A local average in the Ising model with couplings of both signs in a field on the square lattice with two types of bond

The infinite square lattice has sites A and B in each cell (x,y). With a bare letter meaning cell 0, the bonds of type 1 are the translates of A–B, A–B(−1,0) and A–B(0,−1); those of type 2 are the translates of A–B(−1,−1). Each site has a spin + or −, and δᵢⱼ is 1 for equal spins and 0 otherwise, while uᵢ is 1 for + and 0 for −. The Boltzmann weight has a factor 2^δᵢⱼ for each bond of type 1, (1/6)^δᵢⱼ for each bond of type 2 and 5^uᵢ for each site. Up to a shift of the energy's zero, that is H = −ΣJσᵢσⱼ − hΣσᵢ with βJ₁ = 0.347, βJ₂ = −0.896 and βh = 0.805. Bound ⟨uᵢ⟩ on site B, averaged over the lattice's symmetries, in any periodic Gibbs state.

Bounds are rounded outwards (lower ones down, upper ones up), and the gaps between them come from the printed numbers.

Averaging over lattice symmetries keeps a state Gibbs. In a Gibbs state any finite set of free sites has Boltzmann probabilities given its boundary (the Dobrushin–Lanford–Ruelle equations), but the boundary's distribution is unknown. So any quantity's average lies between its least and greatest conditional mean, and terms that average to zero by symmetry may be added to it first. The tables give these conditional means, with one boundary state for each distinct row of means, and in each ⟨X⟩ is the wanted average.

Let site 0 = A be free, with the boundary 1 = B, 2 = B(−1,0), 3 = B(0,−1), 4 = B(−1,−1). Take X = u₀, Y = u₄ and V = (u₁ + u₂ + u₃ + u₄)/4. By symmetry ⟨X⟩ = ⟨Y⟩ and ⟨X⟩ = ⟨V⟩.
boundary | odds +:− | X | Y | V | X − (5/7)(X − Y) + (8/7)(X − V) | X − (37/38)(X − Y) + (17/16)(X − V)
++++ | 20:3 | 20/23 | 1 | 1 | 0.814 | 0.858
+++− | 240:1 | 240/241 | 0 | 3/4 | 0.566 | 0.287
++−+ | 5:3 | 5/8 | 1 | 3/4 | 0.750 | 0.857
++−− | 60:1 | 60/61 | 0 | 1/2 | 0.834 | 0.540
+−−+ | 5:12 | 5/17 | 1 | 1/2 | 67/119 | 0.763
+−−− | 15:1 | 15/16 | 0 | 1/4 | 1.054 | 0.755
−−−+ | 5:48 | 5/53 | 1 | 1/4 | 0.5633 | 0.811
−−−− | 15:4 | 15/19 | 0 | 0 | 1.128 | 4965/5776
X − (5/7)(X − Y) + (8/7)(X − V) is least at +−−+, so ⟨X⟩ ≥ 67/119. X − (37/38)(X − Y) + (17/16)(X − V) is greatest at −−−−, so ⟨X⟩ ≤ 4965/5776.

Let sites 0 = B(−1,−1) and 1 = A be free, with the boundary 2 = A(−1,−1), 3 = A(0,−1), 4 = A(−1,0), 5 = B, 6 = B(−1,0), 7 = B(0,−1). Take X = (u₀ + u₁)/2, Y = (u₂ + u₃ + u₄ + u₅ + u₆ + u₇)/6, V = (δ₀₆ + δ₀₇ + δ₁₃ + δ₁₄)/4 and W = (δ₂₃ + δ₂₄ + δ₅₆ + δ₅₇)/4. By symmetry ⟨X⟩ = ⟨Y⟩ and ⟨V⟩ = ⟨W⟩.
boundary | odds ++:+−:−+:−− | X | Y | V | W | X + (7/10)(X − Y) − (4/29)(V − W) | X + (14/19)(X − Y) + (1/26)(V − W)
++++++ | 1600:240:240:1 | 0.8841903 | 1 | 0.8841903 | 1 | 0.819 | 0.794403
+++++− | 400:240:60:1 | 550/701 | 5/6 | 0.578 | 3/4 | 0.774 | 0.742
++++−− | 100:240:15:1 | 455/712 | 2/3 | 131/712 | 1/2 | 0.663297 | 0.607
+++−++ | 400:240:60:1 | 550/701 | 5/6 | 550/701 | 1/2 | 0.711 | 0.760
+++−+− | 100:240:15:1 | 455/712 | 2/3 | 293/712 | 3/4 | 0.666 | 0.606
+++−−− | 100:960:15:4 | 0.5445 | 1/2 | 67/1079 | 1 | 0.705 | 0.541
++−++− | 100:60:60:1 | 160/221 | 2/3 | 1/2 | 1/2 | 0.764 | 0.766
++−+−− | 25:60:15:1 | 125/202 | 1/2 | 133/404 | 1/4 | 0.691 | 0.709
++−−++ | 100:60:60:1 | 160/221 | 2/3 | 541/884 | 1/4 | 0.714 | 0.780
++−−+− | 25:60:15:1 | 125/202 | 1/2 | 1/2 | 1/2 | 0.702 | 0.706
++−−−− | 25:240:15:4 | 305/568 | 1/3 | 161/568 | 3/4 | 0.744 | 0.669
+−−+−− | 25:60:60:4 | 85/149 | 1/3 | 64/149 | 0 | 0.677 | 0.762
+−−−++ | 25:15:60:1 | 125/202 | 1/2 | 28/101 | 0 | 0.664 | 0.717
+−−−+− | 25:60:60:4 | 85/149 | 1/3 | 277/596 | 1/4 | 0.707 | 0.753
+−−−−− | 25:240:60:16 | 175/341 | 1/6 | 166/341 | 1/2 | 0.758 | 0.768
−++−++ | 100:60:60:1 | 160/221 | 2/3 | 160/221 | 0 | 0.664 | 0.794
−++−+− | 25:60:15:1 | 125/202 | 1/2 | 181/404 | 1/4 | 0.675 | 0.714
−++−−− | 25:240:15:4 | 305/568 | 1/3 | 59/568 | 1/2 | 0.734 | 0.672
−+−−+− | 25:60:60:4 | 85/149 | 1/3 | 1/2 | 1/2 | 0.736 | 0.745
−+−−−− | 25:240:60:16 | 175/341 | 1/6 | 0.361 | 3/4 | 0.809 | 0.754
−−−−−− | 25:240:240:64 | 265/569 | 0 | 304/569 | 1 | 0.856 | 0.791
X + (7/10)(X − Y) − (4/29)(V − W) is least at ++++−−, so ⟨X⟩ ≥ 0.6632. X + (14/19)(X − Y) + (1/26)(V − W) is greatest at ++++++, so ⟨X⟩ ≤ 0.7945.

Using every such identity gives a linear program for the boundary states' probabilities. Each row below adds one set of free sites, which replaces any that it contains. Gaps are relative to |⟨uᵢ⟩ − 1/2|, the distance from random states, which is 0.239 at the last row's midpoint.
region added | unknowns | ⟨uᵢ⟩ ≥ | ⟨uᵢ⟩ ≤ | gap | time
each single site | 12 | 0.636 | 0.859 | 93% | 0.01 s
B(−1,−1), A | 24 | 0.702 | 0.785 | 35% | <0.01 s
A, B | 48 | 0.712 | 0.771 | 25% | 0.02 s
B(−1,0), A | 84 | 0.716 | 0.768 | 22% | 0.03 s
B(−1,0), A, A(0,1) | 152 | 0.727 | 0.754 | 11% | 0.06 s
A, B, A(0,1) | 256 | 0.728 | 0.752 | 10% | 0.2 s
A, B, A(1,0), A(0,1) | 272 | 0.730 | 0.750 | 8.4% | 0.2 s
A, B, A(1,0), A(0,1), A(1,1) | 144 | 0.732 | 0.746 | 5.9% | 0.07 s
B(−1,0), A, B, A(1,0), A(0,1), A(1,1) | 512 | 0.7345 | 0.7437 | 3.8% | 1 s
B(0,−1), B(−1,0), A, B, A(1,0), A(0,1), A(1,1) | 544 | 0.7346 | 0.7434 | 3.7% | 2 s

In row 8, the range is [0.532, 0.978] from one region and its own symmetries alone, [0.712, 0.760] with identities between single sites and [0.730, 0.748] with those between pairs. With the weight 2^(δᵢⱼ) changed to w^(δᵢⱼ), row 8 gives [0.661, 0.664] at w = 5/4, [0.682, 0.689] at w = 3/2, [0.847, 0.870] at w = 3 and [0.969, 0.977] at w = 5.